Bounds on ground-state correlations in the depleted Kondo model on the honeycomb lattice at n = 1

Spin-½ electrons move on an infinite two-dimensional lattice with sites A and B in each cell. Each site i of kind B also has a localized spin ½, labelled i′. Each cell's bonds, with the far end's cell offset in brackets, are A–B, B–A(1,0), B–A(0,1). Each site has three bonds.

  H = −Σ_bonds t T_ij + Σ_sites J_K S_i·S_i′,

with T_ij = Σ_σ (c†_iσ c_jσ + h.c.), q_i = n_i − 1 and S_i the spin at i. Here t = 1; J_K = 0 on A; J_K = 4 on B. There is n = 1 electron per site, and e is the ground-state energy per site. What can be proved about ⟨S(B00)·S(B00′)⟩ and ⟨T(A00,B00)⟩ and about other local means, in any ground state averaged over the translations and point symmetries of H? Sites are named by position, so B10 is site B of cell (1,0).

Bounds and proved ranges are rounded outwards (lower ends down, upper ends up). Percentages come from the printed numbers.

Averaging also over spin rotations and the particle–hole symmetry changes none of the means bounded here. The state's expectation values (moments) have the given density, and obey four more kinds of constraint. Minimizing and maximizing a mean over all symmetric moments that do so is a semidefinite program, whose dual certifies the range.

Positivity: ⟨O†O⟩ ≥ 0 for every O on one bond, and for all linear combinations of the following. Operators are taken from windows: those of radius 0 to 3, counted in bonds, around the site B00 hold 1, 4, 10 and 19 sites. The largest supplies c_i; {b_i, S_i′ c_i}. That of radius 2 supplies S_i; {n_i, n_i², S_i S_i′}; c_i c_i; c†_i c_j; c_i c_j; q_i c_j; S_i c_j; c†_i c_j c_j; S_i S_j. Here a pair i, j is a bond; b_iσ = (2n_i,−σ − 1)c_iσ. Adjoints and all spin components are included, and an index may be primed. Positivity is also imposed for all O on the sites A00 B00 A01 and B00 A01 B01. These involve 692 moments and give e ≥ −2.0831.

Energy: a ground state lies below every trial state. Uncorrelated sites, filled at random so as to minimize just the on-site terms, have energy −1.5. A Fermi sea among frozen local spins (a net spin of 0.25 per site) gives e ≤ −1.6715. Separate strips holding 13/15 of the bonds, in matrix-product states of bond dimension 120, give e ≤ −1.9810. So the moments' energy is held below −1.9810.

Stationarity: ⟨[H, O]⟩ = 0 for every number-conserving O. A search among O of low degree gave twelve independent equations with no new moments, raising the bound to −2.0810.

Stability: the state is a ground state of H − μN for some chemical potential μ, so ⟨O†[H − μN, O]⟩ ≥ 0. This is imposed for linear combinations of one-site operators from the window of radius 2. Particle–hole symmetry allows μ = 0, so they may add or remove particles. For Hermitian O it is the sum rule ⟨[O, [H, O]]⟩ ≥ 0:
  O = q(B00) gives 3⟨T(A00,B00)⟩ ≥ 0;
  O = Sᶻ(B00) gives 0.75⟨T(A00,B00)⟩ − (8/3)⟨S(B00)·S(B00′)⟩ ≥ 0.

The table has the proved ranges as constraints are added, and then as some are weakened again.
constraints | ⟨S(B00)·S(B00′)⟩ | ⟨T(A00,B00)⟩ | seconds
single bonds and energy | −0.728 to 0.183 | 0.350 to 2.000 | <0.1
positivity and energy | −0.640 to −0.280 | 0.467 to 0.948 | 4
+ stationarity | −0.590 to −0.343 | 0.534 to 0.863 | 5
+ stability | −0.558 to −0.378 | 0.580 to 0.840 | 6
all four, with the mean-field ceiling −1.6715 | −0.558 to −0.378 | 0.577 to 0.840 | 6
no energy ceiling | −0.558 to −0.378 | 0.577 to 0.840 | 6
no energy ceiling and no stability | −0.647 to 0.250 | −1.030 to 0.914 | 4
For ⟨S(B00)·S(B00′)⟩, stationarity narrows the range by 31%, and stability then narrows it by 27%. The ceiling adds nothing. Without it stability cuts 80% of the range. For ⟨T(A00,B00)⟩, stationarity narrows the range by 32%, and stability then narrows it by 21%. The ceiling adds little. Without it stability cuts 86% of the range.

With all constraints, and P_ij = c†_i↑ c†_i↓ c_j↓ c_j↑ + h.c., the proved ranges are these, beside uncertified values.
mean | bonds apart | proved range | best trial state | mean field
⟨q(B00)²⟩ | 0 | 0.198 to 0.353 | 0.229 | 0.435
⟨q(A00)²⟩ | 0 | 0.192 to 0.794 | 0.249 | 0.436
⟨T(A00,B00)⟩ | 1 | 0.580 to 0.840 | 0.632 | 0.995
⟨S(B00)·S(B00′)⟩ | 0 | −0.558 to −0.378 | −0.517 | −0.090
⟨S(A00)·S(B00)⟩ | 1 | −0.143 to 0.031 | −0.084 | −0.125
⟨S(B00′)·S(B01′)⟩ | 2 | −0.247 to 0.206 | 0.051 | 0.250
⟨S(A00)·S(A01)⟩ | 2 | −0.256 to 0.183 | 0.088 | 0.033
⟨S(B00)·S(B01)⟩ | 2 | −0.093 to 0.109 | 0.009 | 0.033
⟨q(A00) q(B00)⟩ | 1 | −0.243 to 0.068 | −0.070 | −0.124
⟨q(A00) q(A01)⟩ | 2 | −0.353 to 0.621 | −0.005 | −0.002
⟨q(B00) q(B01)⟩ | 2 | −0.101 to 0.153 | −0.002 | −0.002
⟨P(A00,B00)⟩ | 1 | −0.044 to 0.184 | 0.070 | 0.124

The sign of the spin correlation is antiferromagnetic for ⟨S(B00)·S(B00′)⟩, and left open for ⟨S(A00)·S(B00)⟩, ⟨S(B00′)·S(B01′)⟩, ⟨S(A00)·S(A01)⟩ and ⟨S(B00)·S(B01)⟩. The ranges exclude the mean-field value of ⟨q(B00)²⟩, ⟨T(A00,B00)⟩, ⟨S(B00)·S(B00′)⟩ and ⟨S(B00′)·S(B01′)⟩. The energy itself is known to 21% of the 0.4810 gained over the uncorrelated sites: −2.0810 ≤ e ≤ −1.9810.